Anticommuting sets for the Majorana–Hubbard model on a graph of six sites and nine bonds

The γᵢ are Hermitian, with γᵢγⱼ + γⱼγᵢ = 2δᵢⱼ, and act on 8 states, of both fermion parities. A string is a Hermitian product such as iγ₁γ₂, and squares to 1. Enclose the lowest eigenvalue E₀ of
  (a) H = −2iγ₁γ₂ − 2iγ₁γ₃ + 3iγ₁γ₄ + 3iγ₂γ₄ − 2iγ₂γ₅ + 3iγ₃γ₄ − 2iγ₃γ₅ − 2iγ₄γ₅ + 3iγ₅γ₆ − 2γ₁γ₂γ₃γ₅
  (b) H = 3iγ₁γ₂ + 3iγ₁γ₃ + iγ₁γ₄ + 3iγ₂γ₄ − 2iγ₂γ₅ + 3iγ₃γ₄ − 2iγ₃γ₅ + 3iγ₄γ₅ + iγ₅γ₆ + 2γ₁γ₂γ₃γ₅

Bounds are rounded outwards (lower ones down, upper ones up). Percentages come from the rounded numbers as printed.

(a) Giving each term its own lowest eigenvalue, E₀ ≥ −24. These terms anticommute:
  iγ₁γ₂ with iγ₁γ₃, iγ₁γ₄, iγ₂γ₄, iγ₂γ₅
  iγ₁γ₃ with iγ₁γ₄, iγ₃γ₄, iγ₃γ₅
  iγ₁γ₄ with iγ₂γ₄, iγ₃γ₄, iγ₄γ₅, γ₁γ₂γ₃γ₅
  iγ₂γ₄ with iγ₂γ₅, iγ₃γ₄, iγ₄γ₅, γ₁γ₂γ₃γ₅
  iγ₂γ₅ with iγ₃γ₅, iγ₄γ₅, iγ₅γ₆
  iγ₃γ₄ with iγ₃γ₅, iγ₄γ₅, γ₁γ₂γ₃γ₅
  iγ₃γ₅ with iγ₄γ₅, iγ₅γ₆
  iγ₄γ₅ with iγ₅γ₆, γ₁γ₂γ₃γ₅
  iγ₅γ₆ with γ₁γ₂γ₃γ₅
A sum Σ aP of mutually anticommuting strings squares to Σ a², so it is at least −√(Σ a²). Splitting the terms into such groups,
  −2iγ₁γ₂ − 2iγ₁γ₃ ≥ −√(4 + 4) = −2√2
  3iγ₁γ₄ + 3iγ₂γ₄ + 3iγ₃γ₄ − 2γ₁γ₂γ₃γ₅ − 2iγ₄γ₅ ≥ −√(9 + 9 + 9 + 4 + 4) = −√35
  −2iγ₂γ₅ − 2iγ₃γ₅ + 3iγ₅γ₆ ≥ −√(4 + 4 + 9) = −√17
and E₀ ≥ −2√2 − √17 − √35 ≥ −12.8677.

Putting a = ⟨P⟩ gives Σ⟨P⟩² ≤ 1 on any such set. These inequalities can be added with weights, even where the sets overlap. The weighted sets
  3 × {iγ₁γ₂, iγ₁γ₃, iγ₁γ₄}
  5 × {iγ₁γ₄, iγ₂γ₄, iγ₃γ₄, iγ₄γ₅, γ₁γ₂γ₃γ₅}
  4 × {iγ₂γ₅, iγ₃γ₅, iγ₄γ₅, iγ₅γ₆}
add up to 3⟨iγ₁γ₂⟩² + 3⟨iγ₁γ₃⟩² + 8⟨iγ₁γ₄⟩² + 5⟨iγ₂γ₄⟩² + 4⟨iγ₂γ₅⟩² + 5⟨iγ₃γ₄⟩² + 4⟨iγ₃γ₅⟩² + 9⟨iγ₄γ₅⟩² + 4⟨iγ₅γ₆⟩² + 5⟨γ₁γ₂γ₃γ₅⟩² ≤ 12. By Cauchy–Schwarz, with each squared coupling divided by its coefficient in that sum,
  ⟨H⟩² ≤ 12·(4/3 + 4/3 + 9/8 + 9/5 + 4/4 + 9/5 + 4/4 + 4/9 + 9/4 + 4/5) = 4639/30,
so E₀ ≥ −12.4352.

For an upper bound, start from the state with iγ₁γ₃ = 1, iγ₂γ₄ = iγ₅γ₆ = −1. With c = cos θ and s = sin θ, U = exp(iθG/2) has U†PU = cP + i·sPG if P anticommutes with G. Apply U in turn for
  G = iγ₂γ₆, c₁ = 4/5, s₁ = −3/5
  G = iγ₃γ₄, c₂ = 15/17, s₂ = −8/17
  G = iγ₂γ₅, c₃ = 12/13, s₃ = 5/13
  G = iγ₁γ₄, c₄ = 24/25, s₄ = 7/25
Only products of the fixed strings have nonzero means in the starting state, so ⟨iγ₁γ₂⟩ = −c₁c₂c₃s₄ = −1008/5525, ⟨iγ₁γ₃⟩ = c₂c₄ = 72/85, ⟨iγ₁γ₄⟩ = s₂ = −8/17, ⟨iγ₂γ₄⟩ = −c₁c₂c₃c₄ = −3456/5525, ⟨iγ₂γ₅⟩ = −s₁ = 3/5, ⟨iγ₃γ₄⟩ = −c₂s₄ = −21/85, ⟨iγ₃γ₅⟩ = −c₁s₂s₃ = 32/221, ⟨iγ₄γ₅⟩ = c₁c₂s₃c₄ = 288/1105, ⟨iγ₅γ₆⟩ = −c₁c₃ = −48/65, ⟨γ₁γ₂γ₃γ₅⟩ = −s₁c₂c₄ = 216/425. This gives ⟨H⟩ = −2·(−1008/5525) − 2·(72/85) + 3·(−8/17) + 3·(−3456/5525) − 2·(3/5) + 3·(−21/85) − 2·(32/221) − 2·(288/1105) + 3·(−48/65) − 2·(216/425) ≤ −10.6014.

Hence −12.4352 ≤ E₀ ≤ −10.6014, a gap of 17% of the trial energy's depth below the spectrum's mean (at 0). Numerically (uncertified) E₀ ≈ −10.6666, so the lower bound has 96% of the slack. In the numerical ground state the sets have Σ⟨P⟩² ≈ 0.97, 1.00, 0.98. Equality in the bound would need, among other things, ⟨iγ₁γ₂⟩ ≈ 0.64, ⟨iγ₃γ₄⟩ ≈ −0.58 and ⟨iγ₃γ₅⟩ ≈ 0.48, where that state has −0.14, −0.19 and 0.23.

(b) Term by term, E₀ ≥ −23. Grouping the terms,
  3iγ₁γ₂ + 3iγ₁γ₃ ≥ −√(9 + 9) = −3√2
  iγ₁γ₄ + 3iγ₂γ₄ + 3iγ₃γ₄ + 2γ₁γ₂γ₃γ₅ + 3iγ₄γ₅ ≥ −√(1 + 9 + 9 + 4 + 9) = −4√2
  −2iγ₂γ₅ − 2iγ₃γ₅ + iγ₅γ₆ ≥ −√(4 + 4 + 1) = −3
and E₀ ≥ −3 − 7√2 ≥ −12.8995.

The weighted sets
  1 × {iγ₁γ₂, iγ₁γ₃, iγ₁γ₄}
  1 × {iγ₁γ₂, iγ₂γ₄, iγ₂γ₅}
  1 × {iγ₁γ₃, iγ₃γ₄, iγ₃γ₅}
  2 × {iγ₁γ₄, iγ₂γ₄, iγ₃γ₄, iγ₄γ₅, γ₁γ₂γ₃γ₅}
  1 × {iγ₂γ₅, iγ₃γ₅, iγ₄γ₅, iγ₅γ₆}
add up to 2⟨iγ₁γ₂⟩² + 2⟨iγ₁γ₃⟩² + 3⟨iγ₁γ₄⟩² + 3⟨iγ₂γ₄⟩² + 2⟨iγ₂γ₅⟩² + 3⟨iγ₃γ₄⟩² + 2⟨iγ₃γ₅⟩² + 3⟨iγ₄γ₅⟩² + ⟨iγ₅γ₆⟩² + 2⟨γ₁γ₂γ₃γ₅⟩² ≤ 6. By Cauchy–Schwarz,
  ⟨H⟩² ≤ 6·(9/2 + 9/2 + 1/3 + 9/3 + 4/2 + 9/3 + 4/2 + 9/3 + 1 + 4/2) = 152,
so E₀ ≥ −2√38 ≥ −12.3289.

For an upper bound, start from the uniform mixture with iγ₁γ₂ = iγ₃γ₅ = −1. Apply U in turn for
  G = iγ₂γ₃, c₁ = 3/5, s₁ = 4/5
  G = γ₁γ₂γ₃γ₄, c₂ = 3/5, s₂ = 4/5
  G = iγ₁γ₄, c₃ = 15/17, s₃ = −8/17
  G = iγ₁γ₅, c₄ = 12/13, s₄ = 5/13
Then ⟨iγ₁γ₂⟩ = −c₁c₃c₄ + s₁c₂s₄ = −336/1105, ⟨iγ₁γ₃⟩ = −s₁c₃c₄ − c₁c₂s₄ = −873/1105, ⟨iγ₁γ₄⟩ = −s₂c₃s₄ = −60/221, ⟨iγ₂γ₄⟩ = c₁s₃ = −24/85, ⟨iγ₂γ₅⟩ = s₁c₂c₄ + c₁c₃s₄ = 3573/5525, ⟨iγ₃γ₄⟩ = s₁s₃ = −32/85, ⟨iγ₃γ₅⟩ = −c₁c₂c₄ + s₁c₃s₄ = −336/5525, ⟨iγ₄γ₅⟩ = −s₂c₃c₄ = −144/221, ⟨iγ₅γ₆⟩ = 0, ⟨γ₁γ₂γ₃γ₅⟩ = −c₂c₃ = −9/17. This gives ⟨H⟩ = 3·(−336/1105) + 3·(−873/1105) − 60/221 + 3·(−24/85) − 2·(3573/5525) + 3·(−32/85) − 2·(−336/5525) + 3·(−144/221) + 2·(−9/17) ≤ −9.7156.

Hence −12.3289 ≤ E₀ ≤ −9.7156, a gap of 27% of the trial energy's depth below the spectrum's mean (at 0). Numerically E₀ ≈ −10.0260, so the lower bound has 88% of the slack. In the ground state the sets have Σ⟨P⟩² ≈ 0.89, 0.64, 0.79, 1.00, 0.91. Equality in the bound would need, among other things, ⟨iγ₁γ₂⟩ ≈ −0.73, ⟨iγ₃γ₅⟩ ≈ 0.49 and ⟨iγ₃γ₄⟩ ≈ −0.49, where that state has −0.19, 0.03 and −0.19.